Two-electron density-matrix bounds for 2-chlorobutadiene (C₄H₅Cl), (8e, 8o)

The model geometry is planar Cs, with these bond lengths in Å: C1–C2 1.33; C2–C3 1.45; C3–Cl 1.74; C3–C4 1.33; C1–H1 1.08; C1–H2 1.08; C2–H3 1.08; C4–H4 1.07; C4–H5 1.08. Angles: C3–C2–C1 126°, C4–C3–C2 124°, Cl–C3–C2 117°, H3–C2–C1 121°, H1–C1–C2 121°, H2–C1–C2 122°, H4–C4–C3 122°, H5–C4–C3 121°. Dihedrals: C4–C3–C2–C1 180°, C3–C2–C1–H1 180°, H4–C4–C3–C2 180°. H is the Coulomb Hamiltonian of 8 electrons in the 8 natural orbitals of a ¹A′ CASSCF/cc-pVDZ solution, with 19 inner orbitals (17 a′, 2 a″) kept full. This finite model is defined by its integrals in double precision, and its lower bounds say nothing about the continuum.

Orbitals (Cs labels; main atomic weights):
1 (a′): σ(C3–C4); C4 2p 37%, C3 2p 34%
2 (a′): σ(C1–H2); H2 1s 43%, C1 2p 40%
3 (a″): π(C–C); C3 2p 37%, C2 2p 26%, C4 2p 24%
4 (a″): π(C1–C2, C3–C4); C1 2p 38%, C4 2p 26%, C2 2p 24%
5 (a″): π*(C1–C2, C3–C4); C1 2p 38%, C4 2p 27%, C2 2p 22%
6 (a″): π*(C–C); C3 2p 36%, C2 2p 27%, C4 2p 22%
7 (a′): σ*(C1–H2); H2 1s 54%, C1 2p 25%
8 (a′): σ*(C3–C4); C4 2p 26%, C3 2s 26%, C4 2s 23%

The determinant Φ with occupations |22220000⟩ lies at −613.8517 hartree. E is H's lowest singlet eigenvalue, in millihartree (mEh) from there, and −E will be called the correlation energy. How closely does each positivity condition bound E, and what does it forbid?

Energy bounds are rounded outwards (lower ones down, upper ones up). The gaps and percentages that follow come from the printed numbers, and are rounded down where marked ≥.

⟨H⟩ is linear in the one- and two-electron density matrices (the moments), so its minimum under conditions that every state obeys is a lower bound, here certified in interval arithmetic. The minimizing moments are called the optimum. With annihilators a, occupations n = a†a and their total N, ⟨B†B⟩ ≥ 0 for any linear combination B of monomials aa (D), a†a† (Q) or a†a (G). For aaa (T1) or a†aa (T2), the three-electron terms cancel in ⟨B†B + BB†⟩ ≥ 0. The moments are spin-invariant, and obey the sum rules ⟨X(N − 8)⟩ = ⟨XS_z⟩ = 0 for X = 1 or a†a. So the 8 electrons form 10 singlet and 18 triplet pairs, as do the 8 holes. The 580 distinct moments fill blocks of these sizes.
operators | A′ | A″
D, Q, spin 0 | 20 | 16
D, Q, spin 1 | 12 | 16
G, spin 0 | 32 | 32
G, spin 1 | 32 | 32
T1, spin 1/2 | 84 | 84
T1, spin 3/2 | 28 | 28
T2, spin 1/2 | 256 | 256
T2, spin 3/2 | 112 | 112

H couples Φ by V = 87 mEh to a function with occupations |22202000⟩ that lies Δ = 534 above it, so those two alone reach about Δ/2 − √(V² + Δ²/4) = −14. Full CI (900 ¹A′ functions) gives a state Ψ with the leading weights |22220000⟩ 0.907, |22202000⟩ 0.026, |22111100⟩ 0.026, |20220020⟩ 0.0071, |22022000⟩ 0.0056, |22020200⟩ 0.0053 and occupations 1.984, 1.982, 1.941, 1.902, 0.102, 0.055, 0.018, 0.017. Ψ proves E ≤ −100.4630 and is numerically exact, so a lower bound's gap to that is its own slack. Among cheaper upper bounds, CISD (81 functions) gives −94.5, CISDT (289 functions) gives −94.8 and CISDTQ (611 functions) gives −100.348.

In the ladder, Pauli caps each spin orbital at one electron. An eigenvalue is the least value of a condition's mean square over B with coefficients of norm 1, and the last column has those below −10⁻⁵ of the next two conditions, at each optimum.
conditions | E ≥ | gap | gap over −E | seconds | eigenvalues
D | −6291 | 6190.537 | 6162% | 0.2 | Q −3.0, G −12
D+Pauli | −4085 | 3984.537 | 3966% | 0.2 | Q −1.0, G −6.0
DQ | −1082 | 981.537 | 977% | 0.2 | G −3.0, T1 −0.50
DG | −109.41 | 8.947 | 8.9% | 0.3 | Q −0.023, T1 −0.024
DQG | −106.95 | 6.487 | 6.5% | 0.4 | T1 −0.0058, T2 −0.011
DQG+T1 | −101.619 | 1.156 | 1.2% | 0.8 | T2 −0.0040
DQG+T2 | −100.5833 | 0.1203 | 0.12% | 5.3 | –
DQG+T1+T2 | −100.5830 | 0.1200 | 0.12% | 6.1 | –

D alone lets orbital 1 [σ(C3–C4)] hold 4.00 electrons, and Pauli closes 36% of the D gap.

The D+Pauli optimum violates Q, for example on orbital 1 [σ(C3–C4)]. For B = a†₁↑a†₁↓, B†B = (1−n₁↑)(1−n₁↓) = 1 − n₁↑ − n₁↓ + n₁↑n₁↓ has the mean 0.004 in Ψ, but −0.950 in that optimum. In all, Q closes 75% of the D+Pauli gap. Imposing this inequality alone gives E ≥ −3441, or 21% of the gain from Q.

The DQ optimum violates G, for example on orbitals 1 [σ(C3–C4)], 2 [σ(C1–H2)], 7 [σ*(C1–H2)] and 8 [σ*(C3–C4)]. Take B₁ = a†₈↑a₇↓ and B₂ = a†₁↑a₂↓.
rounded mean of | Ψ | DQ
B₁†B₁ = n₇↓(1−n₈↑) = n₇↓ − n₇↓n₈↑ | 0.009 | −0.253
B₂†B₂ = (1−n₁↑)n₂↓ = n₂↓ − n₁↑n₂↓ | 0.008 | −0.253
B₁†B₂ = a†₇↓a₈↑a†₁↑a₂↓ = a†₁↑a†₇↓a₈↑a₂↓ | 0.000 | −1.239
The last column's −0.253 for B₁ is already impossible, and the cross term makes it worse. For B = B₁ + B₂, ⟨B†B⟩ = −0.253 − 0.253 − 2×1.239 = −2.984, against 0.017 in Ψ. In all, G closes 99.3% of the DQ gap. Imposing this 2×2 block alone gives E ≥ −1077, or 0.5% of the gain from G. All of G on these 4 orbitals gives E ≥ −1025, or 5.8% of that gain.

The DG optimum violates Q, for example on orbitals 2 [σ(C1–H2)], 4 [π(C1–C2, C3–C4)] and 5 [π*(C1–C2, C3–C4)]. Take B₁ = a†₅↑a†₅↓, B₂ = a†₄↑a†₄↓ and B₃ = a†₂↑a†₂↓.
rounded mean of | Ψ | DG
B₁†B₁ = (1−n₅↑)(1−n₅↓) = 1 − n₅↑ − n₅↓ + n₅↑n₅↓ | 0.932 | 0.930
B₂†B₂ = (1−n₄↑)(1−n₄↓) = 1 − n₄↑ − n₄↓ + n₄↑n₄↓ | 0.033 | 0.041
B₃†B₃ = (1−n₂↑)(1−n₂↓) = 1 − n₂↑ − n₂↓ + n₂↑n₂↓ | 0.008 | 0.009
B₁†B₂ = a₅↓a₅↑a†₄↑a†₄↓ = a†₄↑a†₄↓a₅↓a₅↑ | −0.159 | −0.187
B₁†B₃ = a₅↓a₅↑a†₂↑a†₂↓ = a†₂↑a†₂↓a₅↓a₅↑ | −0.010 | −0.048
B₂†B₃ = a₄↓a₄↑a†₂↑a†₂↓ = a†₂↑a†₂↓a₄↓a₄↑ | 0.002 | −0.005
For B = B₁ + 3B₂ + 3B₃, the last column gives ⟨B†B⟩ = 0.930 + 9×0.041 + 9×0.009 − 6×0.187 − 6×0.048 − 18×0.005 = −0.120, against 0.323 in Ψ. In all, Q closes 27% of the DG gap. Imposing this 3×3 block alone gives E ≥ −109.36, or 2.0% of the gain from Q. All of Q on these 3 orbitals gives E ≥ −109.35, or 2.4% of that gain.

The DQG optimum violates T1, for example on orbitals 1 [σ(C3–C4)], 4 [π(C1–C2, C3–C4)] and 8 [σ*(C3–C4)]. Take B₁ = a₈↓a₄↑a₁↑ and B₂ = a₈↑a₄↓a₁↑ (braces are anticommutators).
rounded mean of | Ψ | DQG
{B₁†, B₁} = n₁↑n₄↑n₈↓ + (1−n₁↑)(1−n₄↑)(1−n₈↓) = 1 − n₁↑ − n₄↑ − n₈↓ + n₁↑n₄↑ + n₁↑n₈↓ + n₄↑n₈↓ | 0.0033 | 0.0008
{B₂†, B₂} = n₁↑n₄↓n₈↑ + (1−n₁↑)(1−n₄↓)(1−n₈↑) | 0.0011 | −0.0004
{B₁†, B₂} = [n₁↑ + (1−n₁↑)]a†₄↑a†₈↓a₈↑a₄↓ = a†₄↑a†₈↓a₈↑a₄↓ | 0.0006 | 0.0021
The last column's −0.0004 for B₂ is already impossible, and the cross term makes it worse. For B = B₁ − B₂, ⟨B†B + BB†⟩ = 0.0008 − 0.0004 − 2×0.0021 = −0.0038, against 0.0032 in Ψ. In all, T1 closes 82% of the DQG gap. Imposing this 2×2 block alone gives E ≥ −106.93, or 0.4% of the gain from T1. All of T1 on these 3 orbitals gives E ≥ −106.90, or 0.9% of that gain.

The DQG optimum violates T2, for example on orbitals 3 [π(C–C)], 4 [π(C1–C2, C3–C4)] and 6 [π*(C–C)]. Take B₁ = a†₃↓a₆↑a₄↑ and B₂ = a†₄↓a₆↑a₃↑.
rounded mean of | Ψ | DQG
{B₁†, B₁} = (1−n₃↓)n₄↑n₆↑ + n₃↓(1−n₄↑)(1−n₆↑) = n₃↓ − n₃↓n₄↑ − n₃↓n₆↑ + n₄↑n₆↑ | 0.0347 | 0.0461
{B₂†, B₂} = n₃↑(1−n₄↓)n₆↑ + (1−n₃↑)n₄↓(1−n₆↑) | 0.0120 | 0.0053
{B₁†, B₂} = −[n₆↑ + (1−n₆↑)]a†₄↑a†₄↓a₃↓a₃↑ = −a†₄↑a†₄↓a₃↓a₃↑ | −0.0162 | −0.0200
In the last column the cross term's size exceeds the Cauchy–Schwarz limit √(0.0461×0.0053) = 0.0156. For B = B₁ + 2B₂, ⟨B†B + BB†⟩ = 0.0461 + 4×0.0053 − 4×0.0200 = −0.0127, against 0.0179 in Ψ. In all, T2 closes 98% of the DQG gap. Imposing this 2×2 block alone gives E ≥ −106.90, or 0.8% of the gain from T2. All of T2 on these 3 orbitals gives E ≥ −106.74, or 3.3% of that gain.

The DQG+T1 optimum violates T2, for example on orbitals 2 [σ(C1–H2)], 7 [σ*(C1–H2)] and 8 [σ*(C3–C4)]. Take B₁ = a†₂↓a₇↓a₇↑, B₂ = n₇↑a₂↑, B₃ = n₇↓a₂↑ and B₄ = n₈↑a₂↑, with {B₁†, B₄} = 0.
rounded mean of | Ψ | DQG+T1
{B₁†, B₁} = (1−n₂↓)n₇↑n₇↓ + n₂↓(1−n₇↑)(1−n₇↓) = n₂↓ − n₂↓n₇↑ − n₂↓n₇↓ + n₇↑n₇↓ | 0.99749 | 0.99728
{B₂†, B₂} = n₂↑n₇↑ + (1−n₂↑)n₇↑ | 0.00896 | 0.00917
{B₃†, B₃} = n₂↑n₇↓ + (1−n₂↑)n₇↓ | 0.00896 | 0.00917
{B₄†, B₄} = n₂↑n₈↑ + (1−n₂↑)n₈↑ | 0.00835 | 0.00865
{B₁†, B₂} = a†₇↑a₇↑a₂↑a†₇↑a†₇↓a₂↓ = −a†₇↑a†₇↓a₂↓a₂↑ | 0.08767 | 0.08815
{B₁†, B₃} = a†₇↓a₇↓a₂↑a†₇↑a†₇↓a₂↓ = −a†₇↑a†₇↓a₂↓a₂↑ | 0.08767 | 0.08815
{B₂†, B₃} = n₂↑n₇↑n₇↓ + (1−n₂↑)n₇↑n₇↓ = n₇↑n₇↓ | 0.00785 | 0.00794
{B₂†, B₄} = n₂↑n₇↑n₈↑ + (1−n₂↑)n₇↑n₈↑ = n₇↑n₈↑ | 0.00007 | 0.00309
{B₃†, B₄} = n₂↑n₇↓n₈↑ + (1−n₂↑)n₇↓n₈↑ = n₇↓n₈↑ | 0.00008 | 0.00287
For B = B₁ − 6B₂ − 5B₃ + 4B₄, the last column gives ⟨B†B + BB†⟩ = 0.99728 + 36×0.00917 + 25×0.00917 + 16×0.00865 − 12×0.08815 − 10×0.08815 + 60×0.00794 − 48×0.00309 − 40×0.00287 = −0.03097, against 0.21335 in Ψ. In all, T2 closes 90% of the DQG+T1 gap. Imposing this 4×4 block alone gains next to nothing. All of T2 on these 3 orbitals gains next to nothing.

The optima's moments, here and above, are uncertified. In this selection, n with no arrow counts both spins, and S is an orbital's spin.
rounded mean of | Ψ | DQG+T1+T2 | DQG+T1 | DQG | DQ
n₁ | 1.984 | 1.983 | 1.983 | 1.982 | 1.000
n₂ | 1.982 | 1.982 | 1.981 | 1.980 | 1.000
n₃ | 1.941 | 1.941 | 1.940 | 1.938 | 1.000
n₄ | 1.902 | 1.901 | 1.901 | 1.888 | 1.000
n₅ | 0.102 | 0.102 | 0.104 | 0.114 | 1.000
n₆ | 0.055 | 0.055 | 0.056 | 0.060 | 1.000
n₇ | 0.018 | 0.018 | 0.018 | 0.020 | 1.000
n₈ | 0.017 | 0.017 | 0.017 | 0.018 | 1.000
a†₅↑a†₅↓a₄↓a₄↑ | −0.159 | −0.160 | −0.159 | −0.185 | 1.077
a†₇↑a†₇↓a₂↓a₂↑ | −0.088 | −0.088 | −0.088 | −0.092 | 0.000
a†₆↑a†₆↓a₃↓a₃↑ | −0.076 | −0.076 | −0.075 | −0.109 | 1.078
S₅·S₆ | −0.020 | −0.020 | −0.019 | −0.013 | −0.085
S₃·S₄ | −0.020 | −0.019 | −0.019 | −0.013 | −0.105

So −100.5830 ≤ E ≤ −100.4630. CISD provably holds at least 94.5/106.95 ≥ 88.3% of the correlation energy by DQG, and 94.5/100.5830 ≥ 93.9% by DQG+T1+T2.